An off-centre donor in a flat parabolic wire and a perpendicular magnetic field

The confinement has ω_x = 0.5, and B = 1 lies along z. In effective atomic units and without spin, H = ½(p + A)² + 0.125(x − 0.5)² − 1/r, with A = (0, x). Enclose E, the second level, in the 2D continuum.

Bounds, including intermediate ones, are rounded outwards (lower ones down, upper ones up). Gaps and percentages come from the printed numbers.

Expanded, H = H₀ − 1/r with H₀ = ½p² + 0.625x² − 0.125x + x p_y + 0.03125. Its normal modes have Ω⁴ − 1.25Ω² = 0, or Ω = 0 and 1.118. So its spectrum starts at E₀ ≈ 0.5590.

Giving 0.085p² to the attraction puts its level n = 3/2 at −(2/9)/0.17. Then H₀ − 0.085p² has Ω⁴ − 1.0375Ω² = 0, or Ω = 0 and 1.0186; and a classical minimum of −17/120, so it's at least 0.3676. Together, E ≥ −0.9396.

To prove E ≥ ε, show that H − ε has at most one negative eigenvalue. For a share t of the kinetic energy, write H − ε = [t(p² + λ²)/2 − 1/r] + W. The bracket is diagonal in the Sturmians, which are Coulomb functions with the common exponent λ and ⟨1/r⟩ = 1. Its entries are tλn − 1, with n = radial nodes + |m| + ½, so only the first few are negative. If W ≥ 0, then W ≥ WP(PWP)⁻¹PW for any projector P (Aronszajn), and with P on a few Sturmians that leaves a finite matrix.

Now P takes all Sturmians with n ≤ N. The upper bound is Rayleigh–Ritz's in the same shells, with its own λ, and both are checked in interval arithmetic.
N | functions | λ | t | lower | upper | gap/binding | seconds, given λ
3/2 | 4 | 3 | 0.162 | −0.33 | 0.24 | 0.92 | 0.02
5/2 | 9 | 3 | 0.14 | −0.17 | 0.12 | 0.47 | 0.01
9/2 | 25 | 3 | 0.126 | −0.096 | −0.021 | 0.12 | 0.02
13/2 | 49 | 3 | 0.123 | −0.073 | −0.0527 | 0.033 | 0.03
19/2 | 100 | 3 | 0.1219 | −0.0641 | −0.06111 | 0.0048 | 0.08
27/2 | 196 | 3 | 0.121 | −0.06215 | −0.061888 | 4.2e-4 | 0.1
39/2 | 400 | 4 | 0.073 | −0.0619274 | −0.06192260 | 7.7e-6 | 0.3
51/2 | 676 | 4 | 0.073 | −0.061923024 | −0.061922973 | 8.2e-8 | 0.9
With E₀ ≈ 0.5590169944, the binding energy obeys 0.620939967 ≤ E₀ − E ≤ 0.620940019, and relative gaps use its lower end. The earlier lower bound falls short of the best upper one by 141% (shared kinetic energy).

Keeping only the lowest angular momenta, at N = 27/2 and the same λ, with t searched afresh:
max abs(m) | its weight in ψ at N = 51/2 (uncertified) | lower | upper
0 | 0.0081 | none found | 1.138
1 | 0.8795 | −0.140 | 0.06
2 | 0.0429 | −0.128 | 0.05
3 | 0.0597 | −0.082 | −0.040
4 | 0.0032 | −0.079 | −0.043

The best Ritz function's moments (uncertified) are ⟨1/r⟩ ≈ 0.816, ⟨x²⟩ ≈ 0.996, ⟨y²⟩ ≈ 1.73, ⟨x⟩ ≈ 0.363 and ⟨L_z⟩ ≈ −0.728.

Other levels, bounded the same way:
sector | level | lower | upper | level − E ≥ | ≤
all states | 1 | −1.90390 | −1.90389 | −1.84198 | −1.84196

Varying the offset, which leaves E₀ the same:
offset | binding at least | at most
0.05 | 0.62939 | 0.62940
0.3 | 0.62641 | 0.62642
0.5 | 0.62093 | 0.62095
0.65 | 0.61501 | 0.61503